Stability against breakup of charges (−1, −2, −1, +3) of masses (10, 10, 2, 1)

Four point charges move in continuous three-dimensional space, with H = Σ pᵢ²/2mᵢ + Σᵢ<ⱼ qᵢqⱼ/rᵢⱼ and ħ = 1. Particles 1 to 4 have charges −1, −2, −1, +3 and masses 10, 10, 2, 1. E is the bottom of the spectrum, at zero total momentum. Labels such as 14 name groups of particles. Is there a bound state, and by how much?

All bounds are rounded outwards (lower ones down, upper ones up). Percentages come from the printed numbers and, except the first trial function's, are rounded down.

By the HVZ theorem the continuum starts at the lowest breakup into two fragments. A trial energy proves binding only against lower bounds on those. A fragment with no attraction counts as 0, and a pair with attraction −g/r and ν = 1/mᵢ + 1/mⱼ has −g²/(2ν). Triples are bounded below by a verified local energy (Barta) or by their pairs. Upper bounds come from Gaussians or from their own breakups. Rounded outwards:
14: g = 3, ν = 1.1, energy [−4.090910, −4.090909]
24: g = 6, ν = 1.1, energy [−16.363637, −16.363636]
34: g = 3, ν = 1.5, energy −3
124: [−18.025920, −17.987802], at least 9.9% below its pair 24
134: [−6.384040, −6.374537], at least 55% below its pair 14
234: [−17.145920, −17.113213], at least 4.5% below its pair 24

The breakups are:
fragments | their charges | energy
124 + 3 | 0, −1 | [−18.025920, −17.987802]
234 + 1 | 0, −1 | [−17.145920, −17.113213]
13 + 24 | −2, +1 | [−16.363637, −16.363636]
134 + 2 | +1, −2 | [−6.384040, −6.374537]
14 + 23 | +2, −3 | [−4.090910, −4.090909]
12 + 34 | −3, +2 | −3
123 + 4 | −4, +3 | 0
The lowest is 124 + 3.

A first trial function is exp(−Σ aᵢⱼrᵢⱼ²), with a₁₄ = 0.28, a₂₄ = 8.4, a₃₄ = 0.0076 and the rest zero. Its kinetic energy is (3/2)Σaν ≈ (3/2)(0.28 × 1.1 + 8.4 × 1.1 + 0.0076 × 1.5) ≈ 14.34. Each ⟨1/r⟩ is √(8/(πΩ)), where Ω is the pair's resistance in a network of conductances aᵢⱼ: Ω₁₂ = 3.690, Ω₁₃ = 135.2, Ω₁₄ = 3.571, Ω₂₃ = 131.7, Ω₂₄ = 0.1190, Ω₃₄ = 131.6. The potential energy is 2 × 0.8307 + 0.1372 − 3 × 0.8445 + 2 × 0.1391 − 6 × 4.626 − 3 × 0.1391 ≈ −28.63. The total, about −14.29, is 21% short of −18.025920.

Sums of such Gaussians, with every aᵢⱼ locally optimized as a random search adds terms, under a growing cap on their widths, give in ball arithmetic the upper bounds U. Margins are relative, and rounded down.
Gaussians | U | margin below −18.025920 | below −17.987802 (no proof) | seconds
1 | −15.1179 | −16.2% | −16.0% | 0.04
3 | −17.4843 | −3.01% | −2.80% | 0.2
8 | −17.9359 | −0.500% | −0.289% | 0.5
20 | −17.984025 | −0.233% | −0.0210% | 1.2
60 | −17.987691 | −0.213% | −6.18×10⁻⁴% | 2.6
200 | −17.987846 | −0.212% | 2.44×10⁻⁴% | 11

The best U is 4.4×10⁻⁵ below the fragments' own upper bound, but two upper bounds prove nothing. Binding stays unproved until 124 + 3 can be shown to lie above −17.987846. A separate splitting of H into triples gives E ≥ −18.328, so the binding energy is at most 0.341.

In the last trial state (⟨1/r⟩ is rounded so as to raise the energy, and ⟨r⟩ is uncertified):
pairs | qᵢqⱼ | ⟨1/r⟩ | ⟨r⟩ | ⟨r⟩ of the pair alone
12 | +2 | 2.4541 | 0.510 | –
13 | +1 | 0.015874 | 75.8 | –
14 | −3 | 2.6626 | 0.526 | 0.550
23 | +2 | 0.015874 | 75.8 | –
24 | −6 | 5.4826 | 0.272 | 0.275
34 | −3 | 0.015873 | 75.8 | 0.750